29 free fermions in a polyomino of 13 squares

· · · A ·
· · B C ·
· D E F ·
G H I J K
L · · M ·

A to M are unit squares. Spinless fermions fill the lowest 29 levels λₙ of the continuum −∇² in their union, which has hard walls. Bound each level and the total energy. Which level is sin πx sin πy?

Bounds are rounded outwards (lower ones down, upper ones up). Gaps and percentages come from the printed bounds.

With area 13, the Li–Yau bound on the sum is 2π×29²/13 ≥ 406.4. Cutting the region into rectangles, and freeing each side that isn't entirely wall, lowers every level. A rectangle's levels are π² times the sum of (half-waves/length)² along x and y:

piece | size | hard on | levels/π²
ACF | 1×3 | right, top | (1/2)² + (1/6)² = 5/18; (1/2)² + (1/2)² = 1/2; (1/2)² + (5/6)² = 17/18; (1/2)² + (7/6)² = 29/18; (3/2)² + (1/6)² = 41/18; (1/2)² + (3/2)² = 5/2; (3/2)² + (1/2)² = 5/2; too high: (3/2)² + (5/6)² = 53/18
B | 1×1 | left, top | (1/2)² + (1/2)² = 1/2; (1/2)² + (3/2)² = 5/2; (3/2)² + (1/2)² = 5/2; too high: (3/2)² + (3/2)² = 9/2
DEHI | 2×2 | bottom | 0 + (1/4)² = 1/16; (1/2)² + (1/4)² = 5/16; 0 + (3/4)² = 9/16; (1/2)² + (3/4)² = 13/16; 1 + (1/4)² = 17/16; 0 + (5/4)² = 25/16; 1 + (3/4)² = 25/16; (1/2)² + (5/4)² = 29/16; (3/2)² + (1/4)² = 37/16; too high: 1 + (5/4)² = 41/16
GL | 1×2 | left, bottom, top | (1/2)² + (1/2)² = 1/2; (1/2)² + 1 = 5/4; (1/2)² + (3/2)² = 5/2; (3/2)² + (1/2)² = 5/2; too high: (3/2)² + 1 = 13/4
J | 1×1 | no side | 0 + 0 = 0; 0 + 1 = 1; 1 + 0 = 1; 1 + 1 = 2; too high: 0 + 2² = 4
K | 1×1 | right, bottom, top | (1/2)² + 1 = 5/4; too high: (3/2)² + 1 = 13/4
M | 1×1 | left, right, bottom | 1 + (1/2)² = 5/4; too high: 1 + (3/2)² = 13/4

Hard partitions raise every level:

piece | size | levels/π²
A, K, M | 1×1 | 1 + 1 = 2; 1 + 2² = 5; 2² + 1 = 5; too high: 2² + 2² = 8
BCEFIJ | 2×3 | (1/2)² + (1/3)² = 13/36; (1/2)² + (2/3)² = 25/36; 1 + (1/3)² = 10/9; (1/2)² + 1 = 5/4; 1 + (2/3)² = 13/9; 1 + 1 = 2; (1/2)² + (4/3)² = 73/36; (3/2)² + (1/3)² = 85/36; (3/2)² + (2/3)² = 97/36; 1 + (4/3)² = 25/9; (1/2)² + (5/3)² = 109/36; (3/2)² + 1 = 13/4; 1 + (5/3)² = 34/9; (3/2)² + (4/3)² = 145/36; 2² + (1/3)² = 37/9; (1/2)² + 2² = 17/4; 2² + (2/3)² = 40/9; 1 + 2² = 5; 2² + 1 = 5; too high: (3/2)² + (5/3)² = 181/36
DH, GL | 1×2 | 1 + (1/2)² = 5/4; 1 + 1 = 2; 1 + (3/2)² = 13/4; 2² + (1/2)² = 17/4; 1 + 2² = 5; 2² + 1 = 5; too high: 2² + (3/2)² = 25/4

Crouzeix–Raviart levels μₙ on triangles of diameter at most h give 1/λₙ ≤ 1/μₙ + (0.1893h)² (Liu). This proves λ₃₅ ≥ 43.7, which lets the Lehmann–Goerisch method turn 34 piecewise polynomial Ritz functions into lower bounds. Level by level, there are four lower bounds and two upper ones:

n | ≥ cut | ≥ enclosing 5×5 box | ≥ Liu | ≥ Lehmann | ≤ Ritz | ≤ partitioned
1 | 0 | 0.78 | 2.55 | 2.5737 | 2.5738 | 3.57
2 | 0.61 | 1.97 | 5.22 | 5.2492 | 5.2493 | 6.86
3 | 2.74 | 1.97 | 5.86 | 5.9259 | 5.9260 | 10.97
4 | 3.08 | 3.15 | 8.55 | 8.6394 | 8.6396 | 12.34
5 | 4.93 | 3.94 | 9.85 | 9.9417 | 9.9419 | 12.34
6 | 4.93 | 3.94 | 10.38 | 10.4751 | 10.4752 | 12.34
7 | 4.93 | 5.13 | 11.33 | 11.4180 | 11.4181 | 14.26
8 | 5.55 | 5.13 | 12.86 | 12.9459 | 12.9460 | 19.74
9 | 8.01 | 6.71 | 14.40 | 14.5279 | 14.5280 | 19.74
10 | 9.32 | 6.71 | 14.73 | 14.8450 | 14.8452 | 19.74
11 | 9.86 | 7.10 | 15.33 | 15.4337 | 15.4338 | 19.74
12 | 9.86 | 7.89 | 17.20 | 17.3212 | 17.3213 | 19.74
13 | 10.48 | 7.89 | 19.24 | 19.4295 | 19.4296 | 19.74
14 | 12.33 | 9.86 | 19.31 | 19.4980 | 19.4981 | 20.02
15 | 12.33 | 9.86 | 19.60 | 19.7392 | 19.7393 | 23.31
16 | 12.33 | 10.26 | 22.21 | 22.4736 | 22.4738 | 26.60
17 | 15.42 | 10.26 | 23.56 | 23.7884 | 23.7886 | 27.42
18 | 15.42 | 11.44 | 25.33 | 25.6494 | 25.6496 | 29.89
19 | 15.90 | 11.44 | 25.57 | 25.9037 | 25.9039 | 32.08
20 | 17.88 | 12.63 | 26.54 | 26.8858 | 26.8860 | 32.08
21 | 19.73 | 13.42 | 27.31 | 27.6572 | 27.6575 | 32.08
22 | 22.48 | 13.42 | 30.37 | 30.7710 | 30.7715 | 37.29
23 | 22.82 | 14.60 | 30.82 | 31.2995 | 31.3001 | 39.76
24 | 24.67 | 14.60 | 31.55 | 31.9830 | 31.9835 | 40.58
25 | 24.67 | 15.79 | 32.15 | 32.6937 | 32.6945 | 41.95
26 | 24.67 | 15.79 | 33.15 | 33.6110 | 33.6121 | 41.95
27 | 24.67 | 16.18 | 35.54 | 36.2159 | 36.2179 | 41.95
28 | 24.67 | 16.18 | 36.67 | 37.3082 | 37.3106 | 43.87
29 | 24.67 | 17.76 | 38.52 | 39.2580 | 39.2632 | 49.35

Below, bracketing sums the cut and partitioned columns, and the finer Liu row and the last row sum theirs. The other rows are separate runs. Rows with a polynomial degree use Lehmann–Goerisch and Ritz, on meshes that are plain or graded towards the re-entrant corners. Liu's totals are compared with the last upper bound.

method | size | total ≥ | total ≤ | gap/upper | time
bracketing | 7 and 6 pieces | 388 | 752 | 48% | –
Liu, h = 0.35 | 580 edges | 518.0 | – | 16% | 0.1 s
Liu, h = 0.088 | 9808 edges | 605.7 | – | 1.3% | 2.3 s
degree 2 | 165 functions | no bound, as Ritz value 34 is 47.69 | 654.0 | – | 20 ms
degree 3 | 403 functions | 555 | 617 | 10% | 70 ms
degree 3, graded | 1117 functions | 584 | 615 | 5.0% | 0.2 s
degree 5, graded | 5251 functions | 613.461 | 613.478 | 0.0028% | 0.7 s

The function sin πx sin πy vanishes on every grid line, so 2π² = 19.739… is an exact level. Only the enclosure of λ₁₅ contains it, so it is that level, and simple. It has 13 nodal domains, where Courant's theorem allows 15.